Is there a bond in the 6hπ state of LiH³⁺?

An electron in ℝ³ has H = −½Δ − 3/r_A − 1/r_B in atomic units, with A and B fixed R apart. In ξ = (r_A+r_B)/R and η = (r_B−r_A)/R, the level that becomes 6h in the united atom, 6hπ, has axial angular momentum m = 1, no node in ξ and 4 nodes in η. With its energy E(R), does W = E + 3/R have a well, or dip under its limit at infinite R?

Bounds are rounded outwards (lower ones down, upper ones up), with the well's depth rounded down and distances after "good to" up. The percentage comes from the printed numbers.

2pπ, 3dπ, 4fπ, 5gπ and 6hπ never cross, so at large R they end at −9/8 (n = 2 on A), −1/2 (n = 3 on A), −9/32 (n = 4 on A), −9/50 (n = 5 on A) and −1/8 (n = 2 on B) (in a tie B's state is lower, as it feels the larger neighbour), 6hπ with parabolic numbers n₁ = 0, n₂ = 0. There W ≈ −1/8 + 18/R³ (uncertified), which repels at long range through the n = 2 state's quadrupole.

With E = −2p²/R², 2r_Ar_B(H−E) is the sum of X = −∂(ξ²−1)∂ + 1/(ξ²−1) + p²(ξ²−1) − 4Rξ on ξ > 1 and Y = −∂(1−η²)∂ + 1/(1−η²) + p²(1−η²) − 2Rη on |η| < 1. X's lowest eigenvalue α and Y's fifth β grow with p and cancel at the level, so 6hπ lies above a trial energy exactly when α + β > 0 there. On Laguerre and Legendre series, X and Y are diagonal plus a sum of squares. Dropping the squares beyond a cut gives exact floors under α and β, and zeroing the coefficients beyond it gives ceilings.
An uncertified scan of the curve suggests three distances, and their energies the trial value W = −0.12498, where p² = 1.5R + 0.06249R²:
R = 30, p² ≈ 101.24: α ≥ −90.9 and β ≥ 91.2, so α + β ≥ 0.3.
R = 40, p² ≈ 159.98: α ≤ −121.101 and β ≤ 121.097, so α + β ≤ −0.004.
R = 50, p² ≈ 231.23: α ≥ −151.278 and β ≥ 151.282, so α + β ≥ 0.004.
So W is under −0.12498 at 40 but above it at 30 and 50, and has a minimum between. Shorter cuts at N Laguerre and L Legendre terms show how many that takes:
N | L | W(30) ≥ | W(40) ≤ | W(50) ≥ | well? | time
2 | 12 | −0.127248 | −0.122025 | −0.267874 | undecided | 6 ms
2 | 14 | −0.126460 | −0.124928 | −0.162233 | undecided | 7 ms
2 | 16 | −0.125094 | −0.124928 | −0.125905 | undecided | 7 ms
3 | 16 | −0.123842 | −0.124996 | −0.124973 | yes | 7 ms
3 | 18 | −0.123794 | −0.124996 | −0.124972 | yes | 7 ms
4 | 18 | −0.123787 | −0.124996 | −0.124969 | yes | 7 ms

Closer triples narrow it. W(32) is at least 0.0013 under W(30) and 3.2×10⁻⁵ under W(34). W(32.2) is at least 1.4×10⁻⁶ under W(32) and 1.0×10⁻⁶ under W(32.4). W(32.2) is at least 8.0×10⁻⁹ under W(32.18) and 1.6×10⁻⁸ under W(32.22). So a minimum lies within 0.02 of 32.2, where W ≤ −0.125115.

Here are more enclosures along 6hπ. The kinetic energy T, and W's slope, which the virial theorem gives as −(W+T)/R from unrounded values, are uncertified.
R | E | W + 1/8 | T | slope
19 | [−0.2556, −0.2555] | [0.0272, 0.0274] | 0.194 | −0.0051
26 | [−0.23301, −0.23300] | [0.00737, 0.00739] | 0.163 | −0.0017
32 | [−0.218865, −0.218864] | [−0.000115, −0.000114] | 0.126 | −1.6×10⁻⁵
40 | [−0.199997, −0.199996] | [0.000003, 0.000004] | 0.125 | 7.2×10⁻⁶
52.3 | [−0.182330, −0.182329] | [0.000031, 0.000033] | 0.125 | 6×10⁻⁹
80 | [−0.162482, −0.162481] | [0.000018, 0.000019] | 0.125 | −4.6×10⁻⁷

To cover the gaps between these points, note that the product RE falls as R grows, with slope −T. So a floor under E at R keeps W ≥ −0.1252 inwards as far as (RE + 3)/(−0.1252):
E(52.3) ≥ −0.18233 gives RW ≥ −6.535859, good to 52.204.
E(52.204) ≥ −0.18244 gives RW ≥ −6.52409776, good to 52.11.
E(52.11) ≥ −0.18254 gives RW ≥ −6.5121594, good to 52.015.
E(52.015) ≥ −0.18265 gives RW ≥ −6.50053975, good to 51.922.
E(51.922) ≥ −0.18275 gives RW ≥ −6.4887455, good to 51.828.
E(51.828) ≥ −0.18286 gives RW ≥ −6.47726808, good to 51.736.
E(51.736) ≥ −0.18296 gives RW ≥ −6.46561856, good to 51.643.
E(51.643) ≥ −0.18306 gives RW ≥ −6.45376758, good to 51.548.
E(51.548) ≥ −0.18317 gives RW ≥ −6.44204716, good to 51.455.
E(51.455) ≥ −0.18328 gives RW ≥ −6.4306724, good to 51.364.
In all, 419 steps reach 0, the shortest 0.021 long at R = 32.4. W ≥ −0.125135 takes 830 steps (7.9 s).

So the least W for R ≤ 52.3 is in [−0.125135, −0.125115], a gap of 17% of the depth 0.000115 that comes next. 6hπ is bound by at least 0.000115 hartree (0.0031 eV) against −1/8, behind a barrier that rises at least 3.1×10⁻⁵ above that limit, as W(52.3) ≥ −0.124969. Multiplying both charges by t, at R/t, multiplies E by t² and the repulsion by t³, so it stays bound for t < 1 + 0.000115×32.2/3, which is at least 1.0012.